# Selected configuration interaction with a rigorous bound on everything left out: one Si–H σ bond and one Si–Si σ bond of trisilane with its Si2–H7 and Si2–H8 bonds stretched to 2.10 Å

Trisilane (H₈Si₃, SMILES [SiH3][SiH2][SiH3], with its heavy atoms numbered from the left), with its Si2–H7 and Si2–H8 bonds stretched from 1.47 to 2.10 Å. Bond lengths in Å: Si2–Si3 2.31. We keep 4 electrons in 4 localized RHF/6-31G orbitals, and freeze the other 46. Filled in the mean field: 1 = σ(Si2–H8), 2 = σ(Si2–Si3). Empty: 3 = σ*(Si2–Si3), 4 = σ*(Si2–H8). The exchange integrals (pq|pq) listed below are rounded up, to keep the repulsion positive.

H = Σ h_pq E_pq + ½ Σ (pq|rs) (E_pq E_rs − δ_qr E_ps), where E_pq = a†_p↑ a_q↑ + a†_p↓ a_q↓. It is defined by these rounded integrals, in millihartree, with h_pq = h_qp and (pq|rs) = (qp|rs) = (rs|pq). Any others are zero.
h11 = −1335, h22 = −1514, h33 = −901, h44 = −1066, h12 = −68, h13 = −25, h14 = −35, h23 = −95, h24 = −43, h34 = −51
(11|11) = 442, (11|22) = 242, (11|33) = 228, (11|44) = 417, (22|22) = 469, (22|33) = 380, (22|44) = 273, (33|33) = 345, (33|44) = 252, (44|44) = 427
(12|12) = 11, (13|13) = 11, (14|14) = 127, (23|23) = 78, (24|24) = 19, (34|34) = 15
(11|12) = 19, (11|13) = −9, (11|14) = −70, (11|23) = 44, (11|24) = 26, (11|34) = 16, (22|12) = −1, (22|13) = 23, (22|14) = 59, (22|23) = 13, (22|24) = −4, (22|34) = 4, (33|12) = −1, (33|13) = 16, (33|14) = 50, (33|23) = −1, (33|24) = −2, (33|34) = 1, (44|12) = 15, (44|13) = −8, (44|14) = −52, (44|23) = 55, (44|24) = 18, (44|34) = 10
(12|13) = 5, (12|14) = 5, (12|23) = 11, (12|24) = 13, (12|34) = 9, (13|14) = 10, (13|23) = −5, (13|24) = 7, (13|34) = 9, (14|23) = 19, (14|24) = −2, (14|34) = −8, (23|24) = 5, (23|34) = −1, (24|34) = 14

Proved bounds are rounded outwards, and the gaps between them come from the printed numbers. Means, estimates and other approximate numbers below are rounded one at a time, so a list of them can miss its exact total in the last digit, and one that shows as zero may just be small.

Let E be the lowest energy of 4 electrons with total spin 0. Diagonalizing H among a few configurations gives an upper bound, and second-order perturbation theory estimates what the others add. The aim is to turn that estimate into a lower bound, without using any matrix element between two of the others. Write n1 = E_11, T12 = E_12 + E_21 and so on.

## A cheap bound that depends only on the occupations

Let δn = n − (2, 2, 0, 0), and let X_pq be δn_p for p = q and T_pq for p < q. Let W = ½ Σ (pq|rs) X_pq X_rs, summed over p ≤ q and r ≤ s. Then H − W is a one-electron operator, which is h plus the mean field's Hartree potential, less its Hartree energy and the self-interaction ½ Σ (pr|rq) E_pq:
H − W = −4076 − 262.5 δn1 − 380.5 δn2 + 90.5 δn3 + 20 δn4 − 37.5 T12 − 2 T13 − 7 T14 + 3.5 T23 − 8 T24 − 24 T34
Completing the square on each T in W leaves a screened repulsion between the δn alone. Rounded, with its diagonal lowered until an exact Cholesky factorization shows that W − W′ is a sum of squares, it is
W′ = 165 δn1² + 183.5 δn2² + 147 δn3² + 170.5 δn4² + 301 δn1 δn2 + 278 δn1 δn3 + 324 δn1 δn4 + 312 δn2 δn3 + 307 δn2 δn4 + 286 δn3 δn4
Squaring a_p ± a_q and its adjoint shows that ±T_pq is at most n_p + n_q, at most 4 − n_p − n_q, and so at most 2. Bound each T in H − W by the first of these if the mean field puts fewer than two electrons in p and q, by the second if it puts more, and otherwise by 2. Then H ≥ M, where
M = −4117 − 225 δn1 − 343 δn2 + 66.5 δn3 − 4 δn4 + W′

From here on, write the occupations in a row, and measure energies from that of the mean-field determinant 2200, which is −3841. M is −276 there, so it is a poor bound by itself. But it is positive for most occupations, and only two of the 19 ways to occupy the orbitals with this spin have M ≤ 0:
2200: −276, 1201: −43.5

## Completing the square on the coupling

Let P project on some chosen occupations, with all their spin couplings, and Q on the rest. Take an energy L below the M of all the rest, and let D = Q (M − L) Q and C = Q H P. Then
H − L = (D + C)† D⁻¹ (D + C) + Q (H − M) Q + [P (H − L) P − C† D⁻¹ C].
The first two terms are nonnegative, so E ≥ L whenever the small matrix in brackets is. That matrix is second-order perturbation theory, with M in its denominators in place of the true energies. In each round below, the matrix in brackets was checked to be positive in exact arithmetic, and the upper bound, which is the lowest eigenvalue of PHP rounded up, was checked too. We stop if the two bounds differ by less than 1 millihartree plus 12% of the upper bound's size. Start with P as the occupations just listed.

## Round 1

P has two states. The upper bound is 0.0, and the highest L that works is −70.3. The lowest eigenvector x of the matrix in brackets has its main weights of about 1.00 on 2200.
For the main occupations outside P, the table shows the length v of the part of Hx that has them, the mean energy H̄ of that part, and how much it lowers the energy of x in perturbation theory and in the bound. The table has up to ten of them, those for which its last column is largest.

| occupations | v | H̄ | M | v²/(H̄ − L) | v²/(M − L) |
| --- | --- | --- | --- | --- | --- |
| 2110 | 2.1 | 574 | 152 | 0.0 | 0.0 |
| 2020 | 78.0 | 1046 | 617 | 5.5 | 8.9 |
| 2011 | 6.8 | 1065 | 572 | 0.0 | 0.1 |
| 2002 | 18.5 | 1322 | 590 | 0.2 | 0.5 |
| 1120 | 7.1 | 915 | 482.5 | 0.1 | 0.1 |
| 1111 | 33.6 | 943 | 386.5 | 1.1 | 2.5 |
| 1102 | 3.2 | 774 | 353.5 | 0.0 | 0.0 |
| 0220 | 11.3 | 1189 | 443 | 0.1 | 0.2 |
| 0211 | 14.0 | 791 | 296 | 0.2 | 0.5 |
| 0202 | 127.6 | 631 | 212 | 23.2 | 57.7 |

Summed over everything outside P, with unrounded values, the energy of x is lowered by about 30.5 in perturbation theory and by 70.5 in the bound.
In the table, the difference is largest for 0202, so move that into P.

## Round 2

P has three states. The upper bound is −24.6, and the highest L that works is −38.9. The lowest eigenvector x of the matrix in brackets has its main weights of about 0.96 on 2200 and 0.04 on 0202.

| occupations | v | H̄ | M | v²/(H̄ − L) | v²/(M − L) |
| --- | --- | --- | --- | --- | --- |
| 2020 | 76.5 | 1046 | 617 | 5.4 | 8.9 |
| 2011 | 6.8 | 1065 | 572 | 0.0 | 0.1 |
| 2002 | 16.3 | 1322 | 590 | 0.2 | 0.4 |
| 1210 | 3.3 | 440 | 49.5 | 0.0 | 0.1 |
| 1120 | 6.9 | 915 | 482.5 | 0.0 | 0.1 |
| 1111 | 29.1 | 896 | 386.5 | 0.9 | 2.0 |
| 1102 | 13.1 | 774 | 353.5 | 0.2 | 0.4 |
| 0220 | 8.0 | 1189 | 443 | 0.1 | 0.1 |
| 0211 | 24.3 | 791 | 296 | 0.7 | 1.8 |
| 0022 | 15.2 | 1657 | 1113 | 0.1 | 0.2 |

Summed over everything outside P, with unrounded values, the energy of x is lowered by about 7.7 in perturbation theory and by 14.2 in the bound.
In the table, the difference is largest for 2020, 1111 and 0211, so move those into P.

## Round 3

P has seven states. The upper bound is −31.5, and the highest L that works is −33.6. The lowest eigenvector x of the matrix in brackets has its main weights of about 0.96 on 2200 and 0.04 on 0202.

Summed over everything outside P, with unrounded values, the energy of x is lowered by about 1.1 in perturbation theory and by 2.0 in the bound.
The two bounds are now close, so stop here.

## Result

So −3874.6 ≤ E ≤ −3872.5 is proved for this Hamiltonian. The window is 2.1 millihartree wide, against the 31.5 by which the upper bound lies below the mean-field determinant. Diagonalizing in floating point gives E ≈ −3873.6, which isn't part of the proof.

# The same method for one N–S π bond and two lone pairs of the molecule CC#CN=S

The molecule C₃H₃NS (SMILES CC#CN=S, with its heavy atoms numbered from the left). Bond lengths in Å: N–S 1.57. We keep 6 electrons in 6 localized RHF/6-31G* orbitals, and freeze the other 38. Filled in the mean field: 1 = s(S), 2 = π(N–S), 3 = p(S). Empty: 4 = π*(N–S), 5 = outer hybrid(S), 6 = outer d(S). Outer orbitals lie beyond the valence shells. The exchange integrals (pq|pq) listed below are rounded up, to keep the repulsion positive.

H = Σ h_pq E_pq + ½ Σ (pq|rs) (E_pq E_rs − δ_qr E_ps), where E_pq = a†_p↑ a_q↑ + a†_p↓ a_q↓. It is defined by these rounded integrals, in millihartree, with h_pq = h_qp and (pq|rs) = (qp|rs) = (rs|pq). Any others are zero.
h11 = −2866, h22 = −2251, h33 = −2405, h44 = −1839, h55 = −1438, h66 = −1712, h13 = −3, h15 = −33, h24 = 248, h26 = −3, h35 = 386, h46 = −10
(11|11) = 555, (11|22) = 368, (11|33) = 473, (11|44) = 336, (11|55) = 401, (11|66) = 536, (22|22) = 413, (22|33) = 358, (22|44) = 413, (22|55) = 301, (22|66) = 414, (33|33) = 476, (33|44) = 327, (33|55) = 385, (33|66) = 508, (44|44) = 466, (44|55) = 283, (44|66) = 369, (55|55) = 347, (55|66) = 404, (66|66) = 617
(12|12) = 48, (13|13) = 100, (14|14) = 42, (15|15) = 40, (16|16) = 56, (23|23) = 16, (24|24) = 123, (25|25) = 5, (26|26) = 46, (34|34) = 11, (35|35) = 67, (36|36) = 81, (45|45) = 4, (46|46) = 32, (56|56) = 28
(11|15) = 10, (11|24) = −97, (11|35) = −122, (11|46) = 1, (22|13) = 1, (22|15) = 4, (22|24) = 22, (22|26) = 1, (22|35) = −48, (33|13) = 1, (33|15) = 8, (33|24) = −66, (33|26) = 1, (33|35) = −96, (44|15) = 3, (44|24) = 82, (44|35) = −39, (44|46) = −1, (55|13) = −14, (55|15) = 13, (55|24) = −47, (55|26) = −7, (55|35) = −69, (55|46) = 7, (66|13) = 2, (66|15) = 10, (66|24) = −98, (66|26) = 2, (66|35) = −123
(12|14) = −44, (12|25) = −1, (12|36) = 54, (12|45) = 1, (12|56) = −27, (13|15) = −48, (13|24) = 1, (13|26) = 56, (13|35) = 3, (13|46) = −48, (14|25) = 1, (14|36) = −49, (14|45) = −1, (14|56) = 26, (15|24) = −2, (15|26) = −25, (15|35) = −8, (15|46) = 24, (16|23) = 26, (16|25) = −9, (16|34) = −23, (16|45) = 10, (16|56) = 2, (23|25) = −2, (23|34) = −12, (23|45) = 3, (23|56) = 1, (24|35) = 33, (24|46) = −1, (25|34) = 3, (25|36) = −1, (25|45) = −4, (25|56) = −1, (26|35) = 1, (26|46) = −37, (34|45) = −3, (34|56) = −1, (35|46) = −2, (36|56) = −41, (45|56) = 1

Let E be the lowest energy of 6 electrons with total spin 0.

## A cheap bound that depends only on the occupations

Let δn = n − (2, 2, 2, 0, 0, 0), and let X_pq be δn_p for p = q and T_pq for p < q. Let W = ½ Σ (pq|rs) X_pq X_rs, summed over p ≤ q and r ≤ s. Then H − W is a one-electron operator, which is h plus the mean field's Hartree potential, less its Hartree energy and the self-interaction ½ Σ (pr|rq) E_pq:
H − W = −9603 − 494.5 δn1 − 298.5 δn2 − 166.5 δn3 − 26 δn4 + 490.5 δn5 + 774 δn6 + 4.5 T13 − 2 T15 − 37.5 T24 + 0.5 T26 − 16.5 T35 − 8 T46
Completing the square on each T in W leaves a screened repulsion between the δn alone. Rounded, with its diagonal lowered until an exact Cholesky factorization shows that W − W′ is a sum of squares, it is
W′ = 158.5 δn1² + 178.5 δn2² + 166.5 δn3² + 172 δn4² + 135.5 δn5² + 187.5 δn6² + 296 δn1 δn2 + 291 δn1 δn3 + 299 δn1 δn4 + 271 δn1 δn5 + 298 δn1 δn6 + 297 δn2 δn3 + 342 δn2 δn4 + 258 δn2 δn5 + 342 δn2 δn6 + 288 δn3 δn4 + 284 δn3 δn5 + 325 δn3 δn6 + 255 δn4 δn5 + 332 δn4 δn6 + 274 δn5 δn6
Squaring a_p ± a_q and its adjoint shows that ±T_pq is at most n_p + n_q, at most 4 − n_p − n_q, and so at most 2. Bound each T in H − W by the first of these if the mean field puts fewer than two electrons in p and q, by the second if it puts more, and otherwise by 2. Then H ≥ M, where
M = −9716 − 490 δn1 − 298.5 δn2 − 162 δn3 − 34 δn4 + 490.5 δn5 + 766 δn6 + W′

From here on, write the occupations in a row, and measure energies from that of the mean-field determinant 222000, which is −9132. M is −584 there, so it is a poor bound by itself. But it is positive for most occupations, and only seven of the 141 ways to occupy the orbitals with this spin have M ≤ 0:
222000: −584, 221100: −405.5, 220200: −126, 212100: −311, 211200: −121.5, 202200: −21, 122100: −96.5

## Completing the square on the coupling

In each round below, the matrix in brackets was checked to be positive in exact arithmetic, and the upper bound, which is the lowest eigenvalue of PHP rounded up, was checked too. Start with P as the occupations just listed.

## Round 1

P has seven states. The upper bound is −23.2, and the highest L that works is −54.6. The lowest eigenvector x of the matrix in brackets has its main weights of about 0.97 on 222000 and 0.03 on 202200.

| occupations | v | H̄ | M | v²/(H̄ − L) | v²/(M − L) |
| --- | --- | --- | --- | --- | --- |
| 220020 | 65.9 | 1431 | 793 | 2.9 | 5.1 |
| 220002 | 79.4 | 2031 | 1388 | 3.0 | 4.4 |
| 211110 | 52.7 | 1183 | 365.5 | 2.2 | 6.6 |
| 202002 | 37.1 | 2408 | 1641 | 0.6 | 0.8 |
| 121101 | 88.1 | 1703 | 897.5 | 4.4 | 8.2 |
| 121020 | 11.1 | 1863 | 1097 | 0.1 | 0.1 |
| 112011 | 41.6 | 2161 | 1522 | 0.8 | 1.1 |
| 022200 | 35.8 | 1589 | 454 | 0.8 | 2.5 |
| 022020 | 39.4 | 2180 | 1469 | 0.7 | 1.0 |
| 022002 | 55.1 | 2736 | 2120 | 1.1 | 1.4 |

Summed over everything outside P, with unrounded values, the energy of x is lowered by about 16.9 in perturbation theory and by 31.8 in the bound.
In the table, the difference is largest for 220020, 220002, 211110, 121101 and 022200, so move those into P.

## Round 2

P has 14 states. The upper bound is −36.2, and the highest L that works is −42.0. The lowest eigenvector x of the matrix in brackets has its main weights of about 0.96 on 222000 and 0.03 on 202200.

| occupations | v | H̄ | M | v²/(H̄ − L) | v²/(M − L) |
| --- | --- | --- | --- | --- | --- |
| 221010 | 4.1 | 756 | 86.5 | 0.0 | 0.1 |
| 202002 | 36.4 | 2408 | 1641 | 0.5 | 0.8 |
| 201210 | 6.5 | 1425 | 661.5 | 0.0 | 0.1 |
| 200220 | 19.9 | 2122 | 1380 | 0.2 | 0.3 |
| 200202 | 19.7 | 2640 | 1947 | 0.1 | 0.2 |
| 121020 | 12.1 | 1863 | 1097 | 0.1 | 0.1 |
| 112011 | 43.8 | 2161 | 1522 | 0.9 | 1.2 |
| 111201 | 24.0 | 2086 | 1168.5 | 0.3 | 0.5 |
| 022020 | 34.9 | 2180 | 1469 | 0.5 | 0.8 |
| 022002 | 54.9 | 2736 | 2120 | 1.1 | 1.4 |

Summed over everything outside P, with unrounded values, the energy of x is lowered by about 4.0 in perturbation theory and by 5.8 in the bound.
In the table, the difference is largest for 221010, 202002, 200220, 112011, 111201, 022020 and 022002, so move those into P.

## Round 3

P has 23 states. The upper bound is −39.7, and the highest L that works is −40.6. The lowest eigenvector x of the matrix in brackets has its main weights of about 0.96 on 222000 and 0.03 on 202200.

Summed over everything outside P, with unrounded values, the energy of x is lowered by about 0.5 in perturbation theory and by 0.8 in the bound.
The two bounds are now close, so stop here.

## Result

So −9172.6 ≤ E ≤ −9171.7 is proved for this Hamiltonian. The window is 0.9 millihartree wide, against the 39.7 by which the upper bound lies below the mean-field determinant. Diagonalizing in floating point gives E ≈ −9172.2, which isn't part of the proof.